Charge transfer with four strictly correlated electrons on 9 sites of a Lieb lattice

A finite lattice model has four electrons, at most two per site. The sites are A (2,0), B (2,1), C (3,1), D (2,2), E (0,3), F (1,3), G (2,3), H (3,3), J (2,4):

      A
      B C
      D
  E F G H
      J

The Coulomb pair energy 100/r is rounded to w = 100, 71, 50, 45, 35, 33, 32, 28, 25 at squared distances r² = 1, 2, 4, 5, 8, 9, 10, 13, 16. A pair on one site has w = 300. For 0 ≤ x ≤ 0.95 the mean occupations are ρ = A 0.75, B x, C 0.35, D 0.4, E 0.4, F 0.65, G 0.15, H 0.35, J 0.95 − x. A plan is a mixture of configurations (lists of occupied sites) with these means, and V(x) is the least mean repulsion of any plan.

The pair energies are
    A   B   C   D   E   F   G   H   J
A 300 100  71  50  28  32  33  32  25
B     300 100 100  35  45  50  45  33
C         300  71  28  35  45  50  32
D             300  45  71 100  71  50
E                 300 100  50  33  45
F                     300 100  50  71
G                         300 100 100
H                             300  71
J                                 300

Lower bounds. For a potential u on the sites, let c be the least of repulsion minus summed u over the 414 configurations. Averaging over a plan gives V(x) ≥ c + Σ u_i ρ_i(x), a line of slope u_B − u_J. Each u below is optimal at the stated x, and a configuration that attains c is in brackets.
1. At x = 0, u = (0, 34, 28, 61, 32, 88, 90, 43, 45) has c = 255 − 150 = 105 (ACEG) and Σuρ = 175.5 − 11x, so V ≥ 280.5 − 11x.
2. At x = 0.95, u = (70, 159, 91, 106, 30, 70, 35, 12, 0) has c = 383 − 390 = −7 (ABCF) and Σuρ = 193.7 + 159x, so V ≥ 186.7 + 159x.
3. Lines 1 and 2 cross at x ≈ 0.55, where u = (19, 72, 31, 67, 23, 79, 48, 0, 0) has c = 296 − 162 = 134 (ABEG) and Σuρ = 119.65 + 72x, so V ≥ 253.65 + 72x.
4. Lines 1 and 3 cross at x ≈ 0.32, where u = (0, 50, 16, 49, 4, 60, 56, 15, 11) has c = 304 − 125 = 179 (ABFH) and Σuρ = 89.9 + 39x, so V ≥ 268.9 + 39x.
5. Lines 2 and 3 cross at x ≈ 0.77, where u = (50, 130, 62, 97, 30, 70, 35, 3, 0) has c = 358 − 307 = 51 (ABDE) and Σuρ = 161.8 + 130x, so V ≥ 212.8 + 130x.
6. Lines 1 and 4 cross at x ≈ 0.23, where u = (0, 34, 22, 55, 26, 82, 78, 37, 33) has c = 255 − 126 = 129 (ACEG) and Σuρ = 149.4 + x, so V ≥ 278.4 + x.
7. Lines 3 and 4 cross at x ≈ 0.46, where u = (12, 65, 31, 67, 16, 72, 48, 7, 0) has c = 304 − 156 = 148 (ABFH) and Σuρ = 109.5 + 65x, so V ≥ 257.5 + 65x.
8. Lines 3 and 5 cross at x ≈ 0.70, where u = (32, 97, 44, 79, 27, 70, 35, 0, 0) has c = 296 − 191 = 105 (ABEG) and Σuρ = 132.55 + 97x, so V ≥ 237.55 + 97x.
9. Lines 1 and 6 cross at x ≈ 0.18, where u = (0, 34, 28, 61, 26, 82, 84, 43, 39) has c = 255 − 138 = 117 (ACEG) and Σuρ = 162.6 − 5x, so V ≥ 279.6 − 5x.
10. Lines 4 and 7 cross at x ≈ 0.44, where u = (0, 53, 19, 55, 4, 60, 59, 18, 11) has c = 304 − 131 = 173 (ABFH) and Σuρ = 94.85 + 42x, so V ≥ 267.85 + 42x.
11. Lines 3 and 8 cross at x ≈ 0.64, where u = (19, 84, 31, 79, 23, 79, 48, 0, 0) has c = 296 − 174 = 122 (ABEG) and Σuρ = 124.45 + 84x, so V ≥ 246.45 + 84x.
12. Lines 8 and 11 cross at x ≈ 0.68, where u = (23, 88, 35, 79, 27, 79, 44, 0, 0) has c = 296 − 182 = 114 (ABEG) and Σuρ = 129.85 + 88x, so V ≥ 243.85 + 88x.

Upper bounds. At both ends, and wherever the highest line changes, a plan attains it:
x = 0: 0.25 AFHJ + 0.2 ADEJ + 0.2 ADFJ + 0.15 CEGJ + 0.1 ACFJ + 0.05 CEFH + 0.05 CFHJ costs 0.25·281 + 0.2·243 + 0.2·299 + 0.15·300 + 0.1·266 + 0.05·296 + 0.05·309 = 280.5.
Lines 1 and 9, x = 0.9/6 = 0.15: 0.2 ADEJ + 0.2 ADFJ + 0.15 ACEG + 0.15 BFHJ + 0.1 ACFJ + 0.1 AFHJ + 0.05 CEFH + 0.05 CFHJ costs 0.2·243 + 0.2·299 + 0.15·255 + 0.15·315 + 0.1·266 + 0.1·281 + 0.05·296 + 0.05·309 = 278.85.
Lines 9 and 6, x = 1.2/6 = 0.2: 0.2 ADEJ + 0.2 ADFJ + 0.2 BFHJ + 0.15 ACEG + 0.1 ACFJ + 0.05 ACFH + 0.05 AFHJ + 0.05 CEFH costs 0.2·243 + 0.2·299 + 0.2·315 + 0.15·255 + 0.1·266 + 0.05·270 + 0.05·281 + 0.05·296 = 278.6.
Lines 6 and 4, x = 9.5/38 = 0.25: 0.2 ADEJ + 0.2 ADFJ + 0.2 BFHJ + 0.15 ACEG + 0.1 ACFH + 0.1 ACFJ + 0.05 BEFH costs 0.2·243 + 0.2·299 + 0.2·315 + 0.15·255 + 0.1·270 + 0.1·266 + 0.05·308 = 278.65.
Lines 4 and 10, x = 1.05/3 = 0.35: 0.2 ADEJ + 0.2 ADFJ + 0.15 ACEG + 0.1 ABFH + 0.1 ACFH + 0.1 BCFJ + 0.1 BFHJ + 0.05 BEFH costs 0.2·243 + 0.2·299 + 0.15·255 + 0.1·304 + 0.1·270 + 0.1·316 + 0.1·315 + 0.05·308 = 282.55.
Lines 10 and 7, x = 10.35/23 = 0.45: 0.2 ABFH + 0.2 ADEJ + 0.2 BCFJ + 0.15 ACEG + 0.1 ADFH + 0.1 ADFJ + 0.05 BEFH costs 0.2·304 + 0.2·243 + 0.2·316 + 0.15·255 + 0.1·306 + 0.1·299 + 0.05·308 = 286.75.
Lines 7 and 3, x = 3.85/7 = 0.55: 0.3 ABFH + 0.2 ADEJ + 0.1 ACDF + 0.1 ADFJ + 0.1 BCEG + 0.1 BCFJ + 0.05 ACEG + 0.05 BEFH costs 0.3·304 + 0.2·243 + 0.1·330 + 0.1·299 + 0.1·308 + 0.1·316 + 0.05·255 + 0.05·308 = 293.25.
Lines 3 and 11, x = 7.2/12 = 0.6: 0.3 ABFH + 0.2 ADEJ + 0.15 ACDF + 0.1 BCEG + 0.1 BCFJ + 0.05 ABEG + 0.05 ADFJ + 0.05 BEFH costs 0.3·304 + 0.2·243 + 0.15·330 + 0.1·308 + 0.1·316 + 0.05·296 + 0.05·299 + 0.05·308 = 296.85.
Lines 11 and 12, x = 2.6/4 = 0.65: 0.3 ABFH + 0.2 ACDF + 0.15 ADEJ + 0.1 ABEG + 0.1 BCFJ + 0.05 BCEG + 0.05 BDEJ + 0.05 BEFH costs 0.3·304 + 0.2·330 + 0.15·243 + 0.1·296 + 0.1·316 + 0.05·308 + 0.05·308 + 0.05·308 = 301.05.
Lines 12 and 8, x = 6.3/9 = 0.7: 0.35 ABFH + 0.2 ACDF + 0.1 ABEG + 0.1 ADEJ + 0.1 BDEJ + 0.05 BCEF + 0.05 BCEG + 0.05 BCFJ costs 0.35·304 + 0.2·330 + 0.1·296 + 0.1·243 + 0.1·308 + 0.05·343 + 0.05·308 + 0.05·316 = 305.45.
Lines 8 and 5, x = 24.75/33 = 0.75: 0.35 ABFH + 0.25 ACDF + 0.15 ABEG + 0.15 BDEJ + 0.05 BCEF + 0.05 BCEJ costs 0.35·304 + 0.25·330 + 0.15·296 + 0.15·308 + 0.05·343 + 0.05·273 = 310.3.
Lines 5 and 2, x = 26.1/29 = 0.9: 0.35 ABFH + 0.15 ABDE + 0.15 ABDF + 0.15 BCEG + 0.1 ACDF + 0.05 BCEF + 0.05 BCEJ costs 0.35·304 + 0.15·358 + 0.15·398 + 0.15·308 + 0.1·330 + 0.05·343 + 0.05·273 = 329.8.
x = 0.95: 0.35 ABFH + 0.15 ABDE + 0.15 ABDF + 0.15 BCEG + 0.05 ABCF + 0.05 ACDF + 0.05 BCDE + 0.05 BCEF costs 0.35·304 + 0.15·358 + 0.15·398 + 0.15·308 + 0.05·383 + 0.05·330 + 0.05·379 + 0.05·343 = 337.75.
Mixing neighbouring plans attains it in between, so V is exact throughout. Its greatest sag below its end-to-end chord is 20.87, and relative to that the largest gap was 91% with 2 lines, 22% with 3, 18% with 4, 7.2% with 5 to 7, 2.5% with 8 to 10 and 0.66% with 11.

At a kink two potentials are optimal, so their difference stops a combination of counts n from fluctuating:
x | slope | in every optimal plan
0.15 | −11 → −5 | n(EFGJ) = 2
0.2 | −5 → 1 | n(ABEF) = 2
0.25 | 1 → 39 | 19n(B) + 11n(A) + 8n(CD) = 19, and also n(AB) = 1
0.35 | 39 → 42 | 2n(D) + n(BCGH) = 2
0.45 | 42 → 65 | n(GHJ) = 1
0.55 | 65 → 72 | n(ABEF) − n(H) = 2
0.6 | 72 → 84 | n(BD) = 1
0.65 | 84 → 88 | n(ABCE) − n(G) = 2
0.7 | 88 → 97 | n(ABC) − n(FG) = 1
0.75 | 97 → 130 | 11n(B) + 6n(ACD) + n(EH) = 18, and also n(FGJ) = 1
0.9 | 130 → 159 | 29n(BC) + 20n(A) + 9n(DH) = 58, and also n(ABC) = 2
For any bias b between 1 and 39, V(x) − bx is least at x = 0.25.